The ⁵G terms of f⁸ with contact repulsion: a test of Hund's first rule by pair counting

Eight spin-½ fermions occupy the 14 states of one l = 3 shell, without spin–orbit coupling. With n_λ the number of pairs of orbital angular momentum λ,
H = 100 n₀ + 27 n₂ + 18 n₄ + 23 n₆,
scaled and rounded from a contact repulsion. Bound E, the lowest of the three ⁵G terms, and compare it with the term that Hund's rules pick.

Bounds are rounded outwards (lower ones down, upper ones up), and the distance to Hund's term up. Gaps and percentages come from the printed numbers.

Hund's term ⁷F occurs once and contains the determinant with m = 3, …, −3 up and m = 3 down. That has n₀ = 1/7, n₁ = 24/7, n₂ = 5/7, n₃ = 8, n₄ = 9/7, n₅ = 88/7 and n₆ = 13/7, so E(⁷F) ≈ 99.43.

Minimizing ⟨H⟩ over mean n_λ ≥ 0, under conditions that every state obeys, bounds E from below. Of the 28 pairs, spin 2 makes Y = n₁ + n₃ + n₅ = S(S + 1)/2 + 3·8·6/8 = 21 triplets. L = 4 fixes X = 2 n₁ + 6 n₂ + 12 n₃ + 20 n₄ + 30 n₅ + 42 n₆ at 20 + 8·6·12 = 596. So E ≥ 126.0, at n₃ = 29/3, n₄ = 7 and n₅ = 34/3. The squares of the charge and spin multipoles of rank k ≤ 6 can't be negative: G_k = 8 + 2 Σ R_k n_λ ≥ 0 and G′_k = 24 + 2 (Σ_(λ odd) − 3 Σ_(λ even)) R_k n_λ ≥ 0, with the 6j symbol R_k = 7(−1)^λ{3 3 λ; 3 3 k}. The six holes form pairs too. In a channel of w = 2λ + 1 (singlet) or 3(2λ + 1) (triplet) states, reordering the operators counts h_λ = n_λ + w(1 − 2·8/14) ≥ 0 of them, so n₀ ≥ 1/7, n₁ ≥ 9/7, n₂ ≥ 5/7, n₃ ≥ 3, n₄ ≥ 9/7, n₅ ≥ 33/7 and n₆ ≥ 13/7. With v particles unpaired (the seniority), the quasi-spin Casimir gives n₀ = (8 − v)(8 − v)/28. The levels divide into 1 with v = 4 and 2 with v = 6, so n₀ ≤ 4/7.

Each step imposes the violated condition that raises the bound most. Only the closest runners-up are named, and bounds come from the unrounded minima.
1. Imposing n₀ ≥ 1/7 gives E ≥ 137.7, at n₀ = 1/7, n₃ = 599/63, n₄ = 48/7 and n₅ = 724/63. In its place, n₆ ≥ 13/7 would give 135.2, n₂ ≥ 5/7 would give 132.4 and G′₄ (which was −5.6) would give 129.1.
2. Imposing n₆ ≥ 13/7 gives E ≥ 147.0, at n₀ = 1/7, n₃ = 106/9, n₄ = 5, n₅ = 83/9 and n₆ = 13/7. In its place, n₂ ≥ 5/7 would give 144.1, G′₄ (which was −6.1) would give 141.6 and G₂ (which was −11) would give 140.1.
3. Imposing n₂ ≥ 5/7 gives E ≥ 153.4, at n₀ = 1/7, n₂ = 5/7, n₃ = 101/9, n₄ = 30/7, n₅ = 88/9 and n₆ = 13/7. In its place, n₁ ≥ 9/7 would give no gain.
4. Imposing n₁ ≥ 9/7 gains nothing, but moves the minimum to n₀ = 1/7, n₁ = 9/7, n₂ = 5/7, n₃ = 83/9, n₄ = 30/7, n₅ = 661/63 and n₆ = 13/7.
5. G₂ = 8 + (60 n₀ + 45 n₁ + 19 n₂ − 10 n₃ − 30 n₄ − 25 n₅ + 25 n₆)/30 is −35/9 there. Imposing G₂ ≥ 0 gains nothing, but moves the minimum to n₀ = 1/7, n₁ = 53/14, n₂ = 5/7, n₃ = 16/3, n₄ = 30/7, n₅ = 499/42 and n₆ = 13/7.
6. G₃ = 8 − (6 n₀ + 3 n₁ − n₂ − 3 n₃ − n₄ + 3 n₅ − n₆)/3 is −1/3 there. Imposing G₃ ≥ 0 gives E ≥ 153.6, at n₀ = 1/7, n₁ = 26/7, n₂ = 5/7, n₃ = 11/2, n₄ ≈ 4.24, n₅ = 165/14 and n₆ ≈ 1.90.
Now all 19 hold. The linear program's multipliers give a certificate, in which no term after the first is negative in this sector. Using Σ n_λ = 28,
H = 23663/154 + (1799/22) h₀ + (92/11) h₂ + (15/11) G₂ + (15/22) G₃ − (203/11) (Y − 21) + (5/44) (X − 596) ≥ 23663/154.

The best ⁵G vector in 9 determinants, with n_λ ≈ 0.14, 3.10, 1.08, 7.45, 2.83, 10.46, 2.94, gives E ≤ 162.2. Its excess of 8.6 over 153.6 comes from the certificate's terms (multiplier times value in the unrounded state), led by (92/11)·0.368 for h₂ (36%), (15/11)·2.04 for G₂ (32%) and (15/22)·3.89 for G₃ (31%). The other 1% is rounding. The linear program (3 ms) leaves a gap of 14% of 62.8, that vector's distance to ⁷F. For O cubic in the fermion operators, O†O + OO† ≥ 0 has no three-body part. These T1 and T2 conditions (80 ms) raise the bound to 157.5 (gap 7.5%).
So 58.0 ≤ E − E(⁷F) ≤ 62.8, with the lower bound from the run with T1 and T2, whose own certificate isn't printed. The ⁵G terms obey Hund's first rule, as the sum rules already show.

Lower and upper bounds on the lowest term of each of these types, measured from ⁷F:
term | how many | linear program | + T1, T2 | at most
⁵S | 1 | 89.0 | 93.2 | 99.7
⁵P | 1 | 53.9 | 56.6 | 66.5
⁵D | 3 | 53.9 | 56.7 | 59.6
⁵F | 2 | 53.9 | 57.3 | 63.4
⁵G | 3 | 54.1 | 58.0 | 62.8
⁵H | 2 | 55.2 | 59.0 | 62.0
⁵I | 2 | 56.6 | 60.1 | 66.7
⁵K | 1 | 58.2 | 61.5 | 68.4
⁵L | 1 | 60.0 | 63.0 | 64.4